Sturmian bounds for Li₈H₇³⁰⁺ as a centred cube with a larger concentric octahedron

Nucleus 1 (charge 1) is at the origin; nuclei 2–9 (charge 3) are 0.4 from the origin along (±1,±1,±1); nuclei 10–15 (charge 1) are 0.6 from the origin along ±x, ±y and ±z. They are held fixed. An electron in ℝ³, at distances r₁, …, r₁₅ from them, has H = −½Δ − 1/r₁ − 3/r₂ − … − 3/r₉ − 1/r₁₀ − … − 1/r₁₅ in atomic units. We enclose its ground energy E.

Certified bounds are rounded outwards (lower ones down, upper ones up), and the ratios Mv/v up for E's lower bound and down for its upper one. Gaps and percentages of −E come from the printed bounds.

The point group Oh makes the sites within {2–9} and {10–15} equivalent. The table gives the distances Rᵢⱼ, the potential of the other charges Zⱼ, and ⟨H⟩ (rounded up) in each nucleus's own 1s orbital. Distances, overlaps and matrices are shown rounded, but used unrounded.
site | to 1 | to 2–9 | to 10–15 | Σ Zⱼ/Rᵢⱼ | 1s energy
1 | – | 0.4 (×8) | 0.6 (×6) | 70.0 | −27.9
2 | 0.4 | 0.462 (×3), 0.653 (×3), 0.8 | 0.493 (×3), 0.893 (×3) | 49.0 | −48.2
10 | 0.6 | 0.493 (×4), 0.893 (×4) | 0.849 (×4), 1.2 | 45.0 | −25.1
Site 2 gives E ≤ −48.2, and merging all 31 units of charge gives E ≥ −480.5.

In the inner product of −½Δ + k²/2, k/rᵢ = Σₙ Pᵢₙ/n, where Pᵢₙ projects on the n² Sturmians of shell n about site i (hydrogen orbitals, all with exponent k). So H ≥ −k²/2 exactly when K = Σ ZᵢPᵢₙ/n is at most k (Birman–Schwinger). Past shell N, replacing 1/n by 1/(N+1) raises K and gives a lower bound on E, while replacing it by 0 gives an upper bound. As Σₙ Pᵢₙ = 1, either leaves a finite matrix.

For N = 1, K ≤ 15.5 + ½Σ ZᵢPᵢ₁, and that sum's nonzero eigenvalues are those of Mᵢⱼ = S(Rᵢⱼ)Zⱼ, with the overlap S(R) = (1+kR)e^(−kR). For a positive v, the top one lies between the least and greatest (Mv)ᵢ/vᵢ (Collatz–Wielandt). At k = 17.3, S(0.4) = 0.0078, S(0.462) = 0.0030, S(0.493) = 0.0019 and the rest are under 0.0005. With v = 1 the greatest ratio is 3.043. So K ≤ 15.5 + 3.043/2 ≤ 17.3, and E ≥ −149.645.
For the upper bound, K ≥ Σ ZᵢPᵢ₁. At k = 6.3, S(0.4) = 0.283, S(0.462) = 0.213, S(0.493) = 0.184, S(0.6) = 0.109, S(0.653) = 0.083, S(0.8) = 0.039, S(0.849) = 0.030, S(0.893) = 0.024 and S(1.2) = 0.0045. Here are M, with its columns summed over equivalent sites, and a v:
M | 1 | 2–9 | 10–15 | v | Mv/v
1 | 1 | 6.797 | 0.655 | 2 | 8.124
2 | 0.283 | 5.786 | 0.624 | 2 | 6.381
10 | 0.109 | 2.495 | 1.125 | 1 | 6.334
So K reaches 6.334 ≥ 6.3, and E ≤ −19.845.

More shells, with k tuned, give these bounds in interval arithmetic. Only functions invariant under Oh are needed, as the ground state is positive.
N | functions | tail 31/(N+1) | lower | upper | gap/(−E) | time
1 | 3 | 31/2 | −145 | −20 | 201% | 20 ms
2 | 8 | 31/3 | −79.5 | −35.2 | 71% | 20 ms
3 | 15 | 31/4 | −65.2 | −48.5 | 27% | 10 ms
4 | 25 | 31/5 | −62.9 | −57.4 | 8.8% | 20 ms
6 | 59 | 31/7 | −62.36 | −61.96 | 0.64% | 20 ms
8 | 114 | 31/9 | −62.29 | −62.16 | 0.21% | 30 ms
12 | 306 | 31/13 | −62.256 | −62.218 | 0.061% | 80 ms
16 | 643 | 31/17 | −62.249 | −62.233 | 0.026% | 0.4 s
20 | 1164 | 31/21 | −62.2459 | −62.2382 | 0.012% | 1.7 s
From N = 12 to 20 the gap falls like N^−3.1. The upper bound passes site 2's −48.2 by N = 3. An uncertified Ritz calculation in 522 Gaussians gives −62.2367, a weaker upper bound.

A cut only misprices the weight beyond it. Here, uncertified, are the N = 20 trial state's weights ⟨Pᵢₙ⟩ in percent, the Gaussians' ⟨1/rᵢ⟩ = −∂E/∂Zᵢ, and the same derivative of the N = 2 lower bound.
site | n=1 | 2 | 3 | 4 | 5 | 6 | n>6 | ⟨1/rᵢ⟩ | at N=2
1 | 29.4 | 46.4 | 21.3 | 1.8 | 0.5 | 0.1 | 0.5 | 3.87 | 4.34
2 | 6.9 | 20.7 | 34.2 | 27.4 | 8.8 | 1.0 | 1.0 | 2.41 | 4.66
10 | 0.6 | 5.5 | 19.7 | 33.0 | 26.6 | 10.9 | 3.7 | 1.65 | 3.70
So ⟨−½Δ⟩ ≈ −62.24 + 3.87 + 24×2.41 + 6×1.65 ≈ 9.4. Cutting only some sites from 16 shells to 2 drops the lower bound from −62.25 to −71.06 for {2–9} (14% of −E), −65.95 for {10–15} (5.9%) and −62.28 for {1} (0.048%).

Changing the charge of {1}, at N = 16:
charge | E
0.25 | [−59.429, −59.412]
0.5 | [−60.351, −60.334]
0.75 | [−61.290, −61.275]
1 | [−62.249, −62.233]
1.25 | [−63.227, −63.211]
1.5 | [−64.225, −64.210]
E is concave in it, with slope −⟨1/r₁⟩. So the chords from 1 to 0.75 and 1.25 prove 3.7 ≤ ⟨1/r₁⟩ ≤ 3.98.